The first electron miniband of a CdTe/CdMgTe superlattice with four layers in 10 nm

At zero in-plane momentum, an electron's envelope u(z) has H = −(d/dz) p (d/dz) + V, with p = (38.1/m) meV nm² for a relative mass m. These model layers repeat without end:

layer | material | d (nm) | V (meV) | m
1 | Cd0.7Mg0.3Te | 2 | 360 | 0.12
2 | CdTe | 3.5 | 0 | 0.1
3 | Cd0.7Mg0.3Te | 1.5 | 360 | 0.12
4 | CdTe | 3 | 0 | 0.1

Enclose miniband 1 for all Bloch vectors, in meV.

All bounds are rounded outwards (lower ones down, upper ones up). Widths, gaps and percentages come from the printed bounds.

A free (Neumann) cut lets u jump, so it can only lower the levels. A hard (Dirichlet) one forces u = 0, and can only raise them. Neither leaves any dependence on the Bloch vector. Cutting all four interfaces leaves boxes with levels V + p(jπ/d)², from j = 0 if free and j = 1 if hard. Here p ≈ 317.5, 381, 317.5, 381 and pπ²/d² ≈ 783, 307, 1393, 418. Rounded outwards, the free levels start 0, 0 and the hard ones 307, 418.

Cutting through the middles of layers 1 and 3 leaves two wells.

between layers | lowest free levels ≥ | lowest hard levels ≤
1 and 3 | 85.1, 332.8 | 142.9, 572.5
3 and 1 | 99.5 | 175.5

Sorted, these put miniband 1 in [85.1, 142.9] and miniband 2 above 99.5, which doesn't separate them.

Each level is certified by a count. A layer's solution with end values u and w gives ⟨H − E⟩ = a(u² + w²) − 2buw, where q = √(|E − V|/p), a = pq cot qd and b = pq/sin qd (hyperbolic if E < V). Adding these forms gives an exact Schur complement, a cyclic matrix in which neighbouring interfaces couple by −b (the last by +b if u is antiperiodic). So the levels below E number Σ ⌊qd/π⌋, over layers with E > V, plus that matrix's negative pivots (Wittrick–Williams).

By Floquet theory the bottom of miniband 1 is the first periodic level. At E = 90.8, with p and q unrounded in the later columns:

layer | E − V | q | qd | a | b
1 | −269.2 | 0.9208 | 1.842 | 307.43 | 95.10
2 | 90.8 | 0.4882 | 1.709 | −25.80 | 187.78
3 | −269.2 | 0.9208 | 1.381 | 331.76 | 156.83
4 | 90.8 | 0.4882 | 1.465 | 19.84 | 187.05

From the interface before layer 1, the diagonal is 327.27, 281.63, 305.96, 351.60 and the corner entry −187.05. These rounded entries have pivots 327, 254, 167, 0.82, of the same signs as the exact ones, so the count is 0 + 0 = 0 and the bottom is above 90.8.

The top of miniband 1 is the first antiperiodic level. At E = 107.3:

layer | E − V | q | qd | a | b
1 | −252.7 | 0.8921 | 1.784 | 299.69 | 97.89
2 | 107.3 | 0.5307 | 1.857 | −59.59 | 210.79
3 | −252.7 | 0.8921 | 1.338 | 325.11 | 159.58
4 | 107.3 | 0.5307 | 1.592 | −4.30 | 202.24

From the interface before layer 1, the diagonal is 295.39, 240.10, 265.52, 320.81 and the corner entry 202.24. These rounded entries have pivots 295, 208, 51.6, −1.9, of the same signs as the exact ones, so the count is 0 + 1 = 1 and the top is below 107.3.

Bisecting on the same count gives the levels for each choice of cut:

cut at | bottom ≥ | top ≤ | excess over the last row's width | time
every interface | 0 | 307 | 1774% | –
every barrier | 85.1 | 142.9 | 253% | 0.1 s
middle of layer 1 only | 90.2 | 109.5 | 18% | 54 ms on average
middle of layer 2 only | 90.2 | 128.2 | 132% | –
middle of layer 3 only | 89.4 | 121.2 | 94% | –
middle of layer 4 only | 90.2 | 109.2 | 16% | –
no cut | 90.85 | 107.23 | – | 44 ms

The free cut in layer 3 loses about 1.5 at the bottom. Adding γu² just after it and subtracting γu² just before it changes nothing in the uncut crystal, but makes the bound 90.45 at γ = −20, 90.85 at γ = −41 and 88.83 at γ = −81 meV nm. These γ are chosen from the uncut crystal's edge state, as about half, once and twice its p(du/dz)/u ≈ −40.6 there.

With no cut, the bottom is also at most 90.86 and the top at least 107.22, so the width lies in [16.36, 16.38]. Miniband 2 starts in [130.42, 130.43], so the gap above lies in [23.19, 23.21].